Magnetization steps of spins 1/2 on a polyhedron of 8 triangles and 10 quadrilaterals

All 16 sites have spin s = 1/2. H = Σ J Sᵢ·Sⱼ over 32 bonds:
J = 1 on the path 1–2–…–16, 1–4, 1–6, 2–7, 3–7, 3–10, 3–12, 3–13, 4–13, 5–16, 6–15, 7–10, 7–15, 8–15, 9–14, 11–14, 13–15, 13–16
Bound the lowest energy E(S) of each total spin. With M the total Sᶻ, which M are provably the ground state's in H − hM?

Bounds on E(S) are rounded outwards (lower ones down, upper ones up). Gaps, steps and percentages come from the printed numbers.

The polarized state has E(8) = 32×0.25 = 8. A magnon Σ uᵢS⁻ᵢ lowers this by ε if εuᵢ = Σⱼ J sⱼ(uᵢ − uⱼ). Here Σⱼ J sⱼ is 1.5 on {1,2,5,8,9,11,12,16}, 3 on {3,7,13,15} and 2 on {4,6,10,14}, which leads to ε(ε − 2)³(ε − 4)(ε² − 5ε + 5)(ε³ − 5ε² + 7ε − 5/2)(ε³ − 6ε² + 10ε − 19/4)² = 0. The largest ε is 4. Magnons are bosons whose hard cores and SᶻSᶻ repulsion (J > 0) only raise the energy, so E(8 − k) ≥ 8 − 4k, and ε is the saturation field. A mode with this ε has u = 1 on {3,15} and −1 on {7,13}, and 0 elsewhere.

For S = 6, split H − 4.27M into solvable pieces and their symmetry images, whose minima add up to a lower bound. S(A) sums the spins on the sites A, and a ⊗ b → c gives the sizes of two spins and of their sum. M′ is a piece's own M:
  S₁·S₂ − M′ is least at 1/2 ⊗ 1/2 → 0: −0.75 − 1×0 = −0.75; likewise S₅·S₁₆, S₈·S₉ and S₁₁·S₁₂
  0.2 S₃·S(2,4,12) − 0.4M′ is least at 1/2 ⊗ 3/2 → 1: 0.2×(−1.25) − 0.4×1 = −0.65 [8 images]
  0.22 S₃·S(2,4,10,12) − 0.55M′ is least at 1/2 ⊗ 2 → 3/2: 0.22×(−1.5) − 0.55×(3/2) = −1.155; likewise S₇·S(2,6,8,10), S₁₃·S(4,12,14,16) and S₁₅·S(6,8,14,16)
  S₄·S(1,5) − 1.5M′ is least at 1/2 ⊗ 1 → 1/2: −1 − 1.5×(1/2) = −1.75; likewise S₆·S(1,5), S₁₀·S(9,11) and S₁₄·S(9,11)
  0.19 S(2,3,7)² − 0.57M′ is least at spin 1/2: 0.19×0.75 − 0.57×(1/2) = −0.1425; likewise S(3,12,13)², S(7,8,15)² and S(13,15,16)²
  0.29 S(3,4,13)² − 0.87M′ is least at spin 1/2: 0.29×0.75 − 0.87×(1/2) = −0.2175; likewise S(3,7,10)², S(6,7,15)² and S(13,14,15)²
  0.04 S(3,15)·S(7,13) − 0.04M′ is least at 1 ⊗ 1 → 0: 0.04×(−2) − 0.04×0 = −0.08
Bonds in several pieces get their full J: 0.38 + 0.22 + 2×0.2 = 1 on 2–3; 0.58 + 0.22 + 0.2 = 1 on 3–4; 0.58 + 0.38 + 0.04 = 1 on 3–7 (and bonds equivalent by symmetry). The pieces' fields total 2×1.5 + 1 = 4 on 1, 5, 9, 11; 1 + 0.57 + 2×0.55 + 4×0.4 = 4.27 on 2, 8, 12, 16; 2×0.87 + 2×0.57 + 0.55 + 2×0.4 + 0.04 = 4.27 on 3, 7, 13, 15; 1.5 + 0.87 + 2×0.55 + 2×0.4 = 4.27 on 4, 6, 10, 14. The field missing on single spins costs at most 4×0.27×(1/2) = 0.54. Subtract the squares' s(s+1) terms, 4.32. The sum is −4×0.75 − 8×0.65 − 4×1.155 − 4×1.75 − 4×0.1425 − 4×0.2175 − 0.08 − 0.54 − 4.32 = −26.2, so at M = S, E(S) ≥ −26.2 + 4.27S.

A moment bound minimizes ⟨H⟩ requiring only ⟨O†O⟩ ≥ 0 for spin polynomials O of a given degree, and that S² acts as S(S+1) in the moments used. From degree 2 it also uses two facts about a sector's lowest state: ⟨[H, Sᵢ·Sⱼ×Sₖ]⟩ = 0, and ⟨[O, [H, O]]⟩ ≥ 0 for O = Σ c Sᵢ·Sⱼ. At S = 6 the sizes are 23 (<0.1 s) and 772 (2 s) moments. Certified bounds on E(S), with the pieces retuned for each S:
S | multiplets | magnons ≥ | pieces ≥ | degree 1 ≥ | degree 2 ≥ | trial ≤
7 | 15 | 4.000 | 3.708 | −6.204 | 3.978 | 4.000
6 | 104 | 0.000 | −0.580 | −9.177 | 0.475 | 0.579
5 | 440 | −4.000 | −4.375 | −11.713 | −2.402 | −2.089
4 | 1260 | −8.000 | −7.429 | −13.817 | −4.791 | −4.418
3 | 2548 | −12.000 | −9.375 | −15.495 | −6.699 | −6.369
2 | 3640 | −16.000 | −10.667 | −16.749 | −8.140 | −7.848
1 | 3432 | −20.000 | −11.000 | −17.584 | −9.095 | −8.872
0 | 1430 | −24.000 | −11.000 | −18.001 | −9.531 | −9.404

Relative to the spectrum's width, about 8 + 9.404 = 17.404, the worst gaps to the trial energies are 84% for magnons (at S = 0), 17% for pieces (at S = 4), 59% for degree 1 (at S = 7) and 2.1% for degree 2 (at S = 4).

M = S is lowest wherever its trial energy − hS is below the lower bound − hS′ of every other spin S′. That proves these steps below saturation:
  M = 0 between h = 0 and −9.095 + 9.404 = 0.309
  M = 1 between h = −8.872 + 9.531 = 0.659 and −8.14 + 8.872 = 0.732
  M = 6 between h = 0.579 + 2.402 = 2.981 and 4 − 0.579 = 3.421
  M = 7 between h = 4 − 0.475 = 3.525 and 8 − 4 = 4
The widest of these, at 7/8 of the full M, spans 12% of the saturation field. The table leaves M = 2, 3, 4 and 5 undecided.